Spectral gap of a quantum graph with eleven vertices and 18 wires

The wires are DE of length 1; AB, AF, BK, CI, DF, EG, FI, FJ of length 2; AC, AD, BC, DG, EH, GH, GJ, HI, IJ of length 3. The Hamiltonian is −d²/dx², with ψ continuous and outgoing slopes that add up to zero at each vertex, so λ₁ = 0. Bound the gap λ₂. How far does it fall when a wire is cut at its midpoint?

Bounds are rounded outwards (lower ones down, upper ones up). Percentages and ratios come from the printed bounds.

Cutting BK disconnects the graph, so rearrangement compares it only with an interval of the same length 44 (Nicaise): λ₂ ≥ π²/1936 ≥ 0.00509.

From above, take ψ linear on each wire, with A = 5, B = 10, C = 6, D = −3, E = −5, F = 0, G = −6, H = −6, I = 0, J = −2, K = 12.

wire | ℓ | ∫ψ′² | ∫ψ | ∫ψ²
AB | 2 | 25/2 | 15 | 350/3
AC | 3 | 1/3 | 33/2 | 91
AD | 3 | 64/3 | 3 | 19
AF | 2 | 25/2 | 5 | 50/3
BC | 3 | 16/3 | 24 | 196
BK | 2 | 2 | 22 | 728/3
CI | 2 | 18 | 6 | 24
DE | 1 | 4 | −4 | 49/3
DF | 2 | 9/2 | −3 | 6
DG | 3 | 3 | −27/2 | 63
EG | 2 | 1/2 | −11 | 182/3
EH | 3 | 1/3 | −33/2 | 91
FI | 2 | 0 | 0 | 0
FJ | 2 | 2 | −2 | 8/3
GH | 3 | 0 | −18 | 108
GJ | 3 | 16/3 | −12 | 52
HI | 3 | 12 | −9 | 36
IJ | 3 | 4/3 | −3 | 4
all | 44 | 105 | −1/2 | 3437/3

With its mean removed, λ₂ ≤ 105/(3437/3 − (−1/2)²/44) = 55440/604909 ≤ 0.09166.

On all such functions, ∫ψ′² − 0.09∫ψ² has the diagonal (1.367, 1.123, 0.9267, 1.897, 1.653, 1.76, 1.17, 0.73, 1.367, 0.9267, 0.44) and the off-diagonals −1.015 for ℓ = 1, −0.53 for ℓ = 2 and −0.3783 for ℓ = 3. Of its pivots 1.37, 0.918, 0.522, 1.70, 1.05, 0.773, 0.182, −2.70, 1.97, 1.33, 0.0094, one is negative, so these functions' gap exceeds 0.09. The rest of a general ψ vanishes at the vertices, adds its energy without a cross term, and costs at least π²/9. By Cauchy–Schwarz, 1/λ₂ ≤ 1/0.09 + 9/π², so λ₂ ≥ 0.08317. Dividing the wires into equal elements, the same two arguments give:

length | nodes | lower | upper | width/upper | time
1 | 37 | 0.08671 | 0.08749 | 0.89% | 3 ms
1/2 | 81 | 0.08682 | 0.08702 | 0.23% | 4 ms
1/4 | 169 | 0.086848 | 0.086897 | 0.056% | 20 ms
1/8 | 345 | 0.086854 | 0.086867 | 0.015% | 0.1 s

On a wire of length ℓ, a solution of energy k² is fixed by its end values, which allows an exact count. The number of levels below k² is Σ⌊kℓ/π⌋ plus the number of negative Gaussian pivots of the vertex matrix with diagonal Σ cot kℓ and off-diagonals −1/sin kℓ.

Here every kℓ is below π, so only the pivots count.

k | pivots, A to K | count
0.29471 | 4.63, 3.11, 1.74, 5.74, 3.55, 2.57, 0.506, −12.1, 6.45, 4.42, 8.4×10⁻⁵ | 1
0.29472 | 4.63, 3.11, 1.74, 5.74, 3.55, 2.56, 0.506, −12.1, 6.45, 4.42, −8.6×10⁻⁵ | 2

The count alone gives 0.0868539 ≤ λ₂ ≤ 0.0868599, and its lower bound is 17 times the first one. The elements' best lower bound is sharper, so in all 0.086854 ≤ λ₂ ≤ 0.0868599.

A cut only removes a constraint, so it cannot raise λ₂. The same count is repeated for each wire that lies on a loop.

cut | trial ψ at its vertices | new λ₂ ≥ | new λ₂ ≤ | change of midpoint
AD | 5, −3 | 0.060910 | 0.060911 | −30%
CI | 6, 0 | 0.050700 | 0.050701 | −42%
HI | −6, 0 | 0.062972 | 0.062973 | −27%
AB | 5, 10 | 0.051346 | 0.051347 | −41%
AF | 5, 0 | 0.065467 | 0.065468 | −25%
BC | 10, 6 | 0.071980 | 0.071981 | −17%
GJ | −6, −2 | 0.075580 | 0.075581 | −13%
DF | −3, 0 | 0.078139 | 0.078140 | −10%
DG | −3, −6 | 0.082199 | 0.082200 | −5.4%
DE | −3, −5 | 0.071607 | 0.071609 | −18%
FJ | 0, −2 | 0.080157 | 0.080158 | −7.7%
IJ | 0, −2 | 0.082239 | 0.082240 | −5.3%
AC | 5, 6 | 0.085345 | 0.085346 | −1.7%
EG | −5, −6 | 0.086022 | 0.086023 | −0.96%
EH | −5, −6 | 0.086440 | 0.086441 | −0.48%
FI | 0, 0 | 0.086788 | 0.086789 | −0.08%
GH | −6, −6 | 0.086811 | 0.086812 | −0.05%

Among these, the largest fall is 42%, for CI.